How much frustration a ferromagnet on the doubled hexagonal close-packed lattice survives, J = (J₁, −1, −0.5)

Spins 1/2 sit on the infinite doubled hexagonal close-packed lattice (two copies, or layers, joined site by site). Its 3D cell has four sites (A1 to A4), and A1(1,0,0) is A1 shifted by (1,0,0) cells. Each cell's 26 bonds form three symmetry classes:
class 1, J₁ > 0: A1–A1(1,0,0), A1–A1(0,1,0), A1–A1(1,1,0), A2–A2(1,0,0), A2–A2(0,1,0), A2–A2(1,1,0), A3–A3(1,0,0), A3–A3(0,1,0), A3–A3(1,1,0), A4–A4(1,0,0), A4–A4(0,1,0), A4–A4(1,1,0) (in a layer, making sheets)
class 2, J₂ = −1: A1–A3, A1–A3(−1,0,0), A1–A3(0,1,0), A1–A3(0,0,−1), A1–A3(−1,0,−1), A1–A3(0,1,−1), A2–A4, A2–A4(−1,0,0), A2–A4(0,1,0), A2–A4(0,0,−1), A2–A4(−1,0,−1), A2–A4(0,1,−1) (in a layer, making separate nets)
class 3, J₃ = −0.5: A1–A2, A3–A4 (rungs, making dimers)
H = Σ J Sᵢ·Sⱼ counts each bond once, with ħ = 1. Bound J₁*, the largest J₁ at which the fully polarized state is a ground state.

Bounds are rounded outwards (lower ones down, upper ones up), and a tiny safety margin can shift even round values. Gaps come from the printed bounds.

Let p₁, p₂, p₃ average the singlet projector Π = 1/4 − S·S by class. A cell's energy exceeds the polarized state's by −12J₁p₁ + 12p₂ + p₃. Three spins obey aΠ₁₂ + bΠ₂₃ ≥ Π₁₃/(1/a + 1/b) for a, b > 0, like conductances in series. The path A1–A3–A1(1,0,0) spans a class-1 bond. Sharing each ferromagnetic coupling among that path's symmetry copies gives 1/2 to each of its two class-2 bonds. So J₁* ≥ 1/(2 × 2) = 1/4.

To test magnons of long wavelength, tilt the spins by small angles proportional to u = 0, 0, 1, 1 on A1, A2, A3, A4, growing by 3, 0 and 0 per cell along the axes. A bond's Π is then proportional to (Δu)², and by class Σ(Δu)² is 8 × 3² = 72, 8 × 1² + 4 × 2² = 24 and 0. So J₁* ≤ 24/72 = 1/3 < 0.334.

A search for compact bound states of two, three or four magnons found none that beats one magnon.

Spread the coefficients of −12J₁p₁ + 12p₂ + p₃ over a cluster to make an operator W, perhaps with added terms whose weights cancel over equivalent places. If W ≥ 0, then summing its symmetry copies shows that no state lies below the polarized one, so J₁* ≥ J₁. Here is one of 10 clusters tried with tuned weights, the best trade-off of bound and simplicity in its size range:
I, a tetrahedron with one of its 29 neighbours: A1, A3, A3(−1,0,0), A3(0,1,0), A2
The table has the best J₁ at which a search by Newton's method certified each, to 0.001, with the number of free weights in brackets.
cluster | sites | equal weights | tuned weights | added pair terms | added four-site terms | gap relative to 0.334 | seconds
I | 5 | 0.333 | none free | none free | none free | 0.30% | <0.1

At J₁ = 0.33, number the sites of I from 1 to 5 and share out these weights evenly:
Π, class 1, total −3.96: −3.96 over 2–3, 2–4, 3–4
Π, class 2, total 12: 12 over 1–2, 1–3, 1–4
Π, class 3, total 1: 1 over 1–5
Interval Cholesky factorization proves W ≥ 0.019 outside the polarized multiplet, where it vanishes, so J₁* ≥ 0.33. The table's 0.333 comes from a separate certificate at that J₁, with equal weights.

The best lower bound is the table's entry for I with equal weights, whose certificate isn't printed. So 0.333 ≤ J₁* ≤ 0.334. The two sides are only 0.001 apart.